Do 5dπ and 5gπ cross in NeLi¹²⁺?

An electron in ℝ³ has H = −½Δ − 10/r_A − 3/r_B in atomic units, with A and B fixed R apart. In ξ = (r_A+r_B)/R and η = (r_B−r_A)/R, the level 5dπ has axial angular momentum m = 1, 2 nodes in ξ and one node in η, and 5gπ has m = 1, no node in ξ and 3 nodes in η (the names are those of the united atom). Are their energies E(R) ever equal?

Bounds are rounded outwards (lower ones down, upper ones up). The column "apart by at least" and the percentage come from the printed bounds.

5dπ starts from charge 13's 5d as −169/50 − 0.3863R². 4pπ and 5dπ never cross, so at large R they end at −25/8 (n = 4 on A) and −2 (n = 5 on A), 5dπ with parabolic numbers n₁ = 2, n₂ = 1. There it is about −2 − 3/R + 9/(4R²).
5gπ starts from charge 13's 5g as −169/50 − 0.09950R². 2pπ, 3dπ, 4fπ and 5gπ never cross, so at large R they end at −25/2 (n = 2 on A), −50/9 (n = 3 on A), −25/8 (n = 4 on A) and −2 (n = 5 on A), 5gπ with parabolic numbers n₁ = 0, n₂ = 3. There it is about −2 − 3/R − 27/(4R²).
These series put 5dπ lower at small R and 5gπ lower at large R.

With E = −2p²/R², 2r_Ar_B(H−E) is the sum of X = −∂(ξ²−1)∂ + 1/(ξ²−1) + p²(ξ²−1) − 13Rξ on ξ > 1 and Y = −∂(1−η²)∂ + 1/(1−η²) + p²(1−η²) − 7Rη on |η| < 1. 5dπ pairs X's third eigenvalue α with Y's second β, and 5gπ the lowest with the fourth. As α + β grows with p and vanishes at the level, a level is above a trial energy exactly when its α + β > 0 there. On Laguerre and Legendre series, X and Y are diagonal plus a sum of squares. Dropping the squares beyond a cut gives exact floors under α and β, and zeroing the coefficients beyond it gives ceilings.
At R = 0.4 and p = 0.5215, 5dπ has α ≤ −6.25 and β ≤ 6.24, so α + β ≤ −0.01; 5gπ has α ≥ −20.162 and β ≥ 20.184, so α + β ≥ 0.022. So 5dπ < −2(0.5215/0.4)² < 5gπ.
At R = 0.5 and p = 0.652, 5dπ has α ≥ −6.35 and β ≥ 6.36, so α + β ≥ 0.01; 5gπ has α ≤ −20.31 and β ≤ 20.29, so α + β ≤ −0.02. So 5gπ < −2(0.652/0.5)² < 5dπ.
Hence they cross between 0.4 and 0.5. At 0.5, cuts at N Laguerre and L Legendre terms give:
N | L | 5gπ | 5dπ | apart by at least | time
4 | 5 | [−3.45, −3.40] | [−4.46, −3.36] | overlap | 6 ms
5 | 5 | [−3.45, −3.40] | [−3.99, −3.39] | overlap | 6 ms
6 | 5 | [−3.45, −3.40] | [−3.63, −3.39] | overlap | 6 ms
7 | 5 | [−3.444, −3.404] | [−3.397, −3.396] | 0.007 | 6 ms
7 | 7 | [−3.40523, −3.40521] | [−3.39635, −3.39633] | 0.00886 | 6 ms

Bisecting [0.4, 0.5], with cuts that enclose each level to 1/30 of their difference before rounding:
R | 5dπ | 5gπ | lower | N, L (each the larger of the two levels')
0.45 | [−3.40102, −3.40101] | [−3.40038, −3.40036] | 5dπ | 8, 7
0.48 | [−3.3986, −3.3985] | [−3.4033, −3.4032] | 5gπ | 8, 7
0.46 | [−3.4003, −3.4002] | [−3.4014, −3.4012] | 5gπ | 8, 7
0.455 | [−3.40067, −3.40065] | [−3.40084, −3.40083] | 5gπ | 8, 7
0.452 | [−3.40088, −3.40087] | [−3.40057, −3.40055] | 5dπ | 8, 7
0.454 | [−3.4007352, −3.4007349] | [−3.4007411, −3.4007410] | 5gπ | 10, 8
0.453 | [−3.40081, −3.40080] | [−3.40066, −3.40064] | 5dπ | 8, 7
A crossing lies in [0.453, 0.454], a range of 0.22%. The product RE falls as R grows, by the virial theorem, so the energy there is between 0.454×(−3.4008)/0.453 ≥ −3.409 and 0.453×(−3.4008)/0.454 ≤ −3.393, using long cuts for 5dπ's floor at 0.454 and its ceiling at 0.453.

There, uncertified, 5dπ has kinetic energy 3.368, ⟨ξ⟩ = 4.63 and ⟨η⟩ = −0.05 in its eigenfunctions of X and Y, and 5gπ has 3.443, 7.58 and −0.03, so the slopes differ by 0.075/0.453 ≈ 0.17. Both have m = 1, yet the non-crossing rule fails, because α is a further conserved quantity: about −6.31 for 5dπ and −20.2 for 5gπ.

Since RE falls, on a stretch [x, y] the difference 5dπ − 5gπ is at least (y × 5dπ's floor at y − x × 5gπ's ceiling at x)/y:
on [1.114, 1.2], (1.114×3.5 − 1.2×3.19)/1.2 ≥ 0.0591;
on [1.045, 1.114], (1.045×3.49 − 1.114×3.22)/1.114 ≥ 0.0538;
on [0.989, 1.045], (0.989×3.48 − 1.045×3.25)/1.045 ≥ 0.0435;
on [0.942, 0.989], (0.942×3.47 − 0.989×3.27)/0.989 ≥ 0.0350;
on [0.902, 0.942], (0.902×3.46 − 0.942×3.28)/0.942 ≥ 0.0330;
on [0.868, 0.902], (0.868×3.45 − 0.902×3.3)/0.902 ≥ 0.0199;
on [0.839, 0.868], (0.839×3.45 − 0.868×3.31)/0.868 ≥ 0.0247;
on [0.5, 0.5003], (0.5×3.4052 − 0.5003×3.3964)/0.5003 ≥ 0.00675.
With 64 more such stretches, not shown, that excludes a crossing from 0.5 to 1.2.